Conserved strings in a cluster–Ising model on a star with three arms

Each site has a spin ½ with Pauli matrices X, Y, Z, and a string is a product of these. Find the lowest eigenvalue E₀, and the next, of
  (a) H = −X₁Z₂Z₃Z₄ − Z₁X₂ − Z₁X₃ − Z₁X₄ − 2X₁X₂ + 2X₁X₃ − 2X₁X₄
  (b) H = −2X₁Z₂Z₃Z₄ − 2Z₁X₂ − 2Z₁X₃ − 2Z₁X₄ + X₁X₂ + X₁X₃ + X₁X₄
  (c) H = −3X₁Z₂Z₃Z₄ − 3Z₁X₂ − 3Z₁X₃ − 3Z₁X₄ + 4X₁X₂ + 4X₁X₃ + 4X₁X₄
  (d) H = −2X₁Z₂Z₃Z₄ − 4Z₁X₂ − 4Z₁X₃ − 4Z₁X₄ − 3X₁X₂ − 3X₁X₃ − 3X₁X₄

Lower bounds are rounded down. Percentages come from the rounded numbers as printed.

(a) A sum Σ aP of mutually anticommuting strings squares to Σ a², so it is at least −√(Σ a²). Splitting the terms into such groups,
  −2X₁X₂ − Z₁X₂ ≥ −√(4 + 1) = −√5
  2X₁X₃ − Z₁X₃ ≥ −√(4 + 1) = −√5
  −2X₁X₄ − Z₁X₄ ≥ −√(4 + 1) = −√5
  −X₁Z₂Z₃Z₄ ≥ −1
and E₀ ≥ −1 − 3√5 ≥ −7.7083.

The independent strings q₁ = X₂X₃, q₂ = X₂X₄ and q₃ = Y₁Y₂Z₃Z₄ commute with each other and with every term, so each can be set to ±1. Since X₁Z₂Z₃Z₄ = q₃·Z₁X₂, Z₁X₃ = q₁·Z₁X₂, Z₁X₄ = q₂·Z₁X₂, X₁X₃ = q₁·X₁X₂, X₁X₄ = q₂·X₁X₂,
  H = (−q₃ − 1 − q₁ − q₂)Z₁X₂ + (−2 + 2q₁ − 2q₂)X₁X₂.
Here Z₁X₂ and X₁X₂ anticommute. In a sector their sum is traceless, and gives a square root with either sign.

Each row is a sector. Its lowest level is the constant, if any, minus the length of each vector of coefficients.
q₁ q₂ q₃ | coefficients of Z₁X₂, X₁X₂ | lowest level
+ + + | (−4, −2) | −2√5 ≈ −4.472
+ + − | (−2, −2) | −2√2 ≈ −2.828
+ − + | (−2, 2) | −2√2 ≈ −2.828
+ − − | (0, 2) | −2
− + + | (−2, −6) | −2√10 ≈ −6.325
− + − | (0, −6) | −6
− − + | (0, −2) | −2
− − − | (2, −2) | −2√2 ≈ −2.828

Each choice of the q's and of the roots' signs holds one state. So E₀ = −2√10 ≈ −6.3246, with one state. The next level is −6, and the gap is −6 + 2√10 ≈ 0.3246. The first bound was 22% too low.

(b) Grouping the terms,
  X₁X₂ − 2Z₁X₂ ≥ −√(1 + 4) = −√5
  X₁X₃ − 2Z₁X₃ ≥ −√(1 + 4) = −√5
  X₁X₄ − 2Z₁X₄ ≥ −√(1 + 4) = −√5
  −2X₁Z₂Z₃Z₄ ≥ −2
and E₀ ≥ −2 − 3√5 ≥ −8.7083.

As before,
  H = (−2q₃ − 2 − 2q₁ − 2q₂)Z₁X₂ + (1 + q₁ + q₂)X₁X₂.

q₁ q₂ q₃ | coefficients of Z₁X₂, X₁X₂ | lowest level
+ + + | (−8, 3) | −√73 ≈ −8.544
+ + − | (−4, 3) | −5
+ − + | (−4, 1) | −√17 ≈ −4.123
+ − − | (0, 1) | −1
− + + | (−4, 1) | −√17 ≈ −4.123
− + − | (0, 1) | −1
− − + | (0, −1) | −1
− − − | (4, −1) | −√17 ≈ −4.123

Each choice of the q's and of the roots' signs holds one state. So E₀ = −√73 ≈ −8.5440, with one state. The next level is −5, and the gap is −5 + √73 ≈ 3.5440. The first bound was 1.9% too low.

(c) Grouping the terms,
  4X₁X₂ − 3Z₁X₂ ≥ −√(16 + 9) = −5
  4X₁X₃ − 3Z₁X₃ ≥ −√(16 + 9) = −5
  4X₁X₄ − 3Z₁X₄ ≥ −√(16 + 9) = −5
  −3X₁Z₂Z₃Z₄ ≥ −3
and E₀ ≥ −18.

As before,
  H = (−3q₃ − 3 − 3q₁ − 3q₂)Z₁X₂ + (4 + 4q₁ + 4q₂)X₁X₂.

q₁ q₂ q₃ | coefficients of Z₁X₂, X₁X₂ | lowest level
+ + + | (−12, 12) | −12√2 ≈ −16.971
+ + − | (−6, 12) | −6√5 ≈ −13.416
+ − + | (−6, 4) | −2√13 ≈ −7.211
+ − − | (0, 4) | −4
− + + | (−6, 4) | −2√13 ≈ −7.211
− + − | (0, 4) | −4
− − + | (0, −4) | −4
− − − | (6, −4) | −2√13 ≈ −7.211

Each choice of the q's and of the roots' signs holds one state. So E₀ = −12√2 ≈ −16.9706, with one state. The next level is −6√5, and the gap is 12√2 − 6√5 ≈ 3.5542. The first bound was 6.1% too low.

(d) Grouping the terms,
  −3X₁X₂ − 4Z₁X₂ ≥ −√(9 + 16) = −5
  −3X₁X₃ − 4Z₁X₃ ≥ −√(9 + 16) = −5
  −3X₁X₄ − 4Z₁X₄ ≥ −√(9 + 16) = −5
  −2X₁Z₂Z₃Z₄ ≥ −2
and E₀ ≥ −17.

As before,
  H = (−2q₃ − 4 − 4q₁ − 4q₂)Z₁X₂ + (−3 − 3q₁ − 3q₂)X₁X₂.

q₁ q₂ q₃ | coefficients of Z₁X₂, X₁X₂ | lowest level
+ + + | (−14, −9) | −√277 ≈ −16.643
+ + − | (−10, −9) | −√181 ≈ −13.454
+ − + | (−6, −3) | −3√5 ≈ −6.708
+ − − | (−2, −3) | −√13 ≈ −3.606
− + + | (−6, −3) | −3√5 ≈ −6.708
− + − | (−2, −3) | −√13 ≈ −3.606
− − + | (2, 3) | −√13 ≈ −3.606
− − − | (6, 3) | −3√5 ≈ −6.708

Each choice of the q's and of the roots' signs holds one state. So E₀ = −√277 ≈ −16.6433, with one state. The next level is −√181, and the gap is −√181 + √277 ≈ 3.1897. The first bound was 2.1% too low.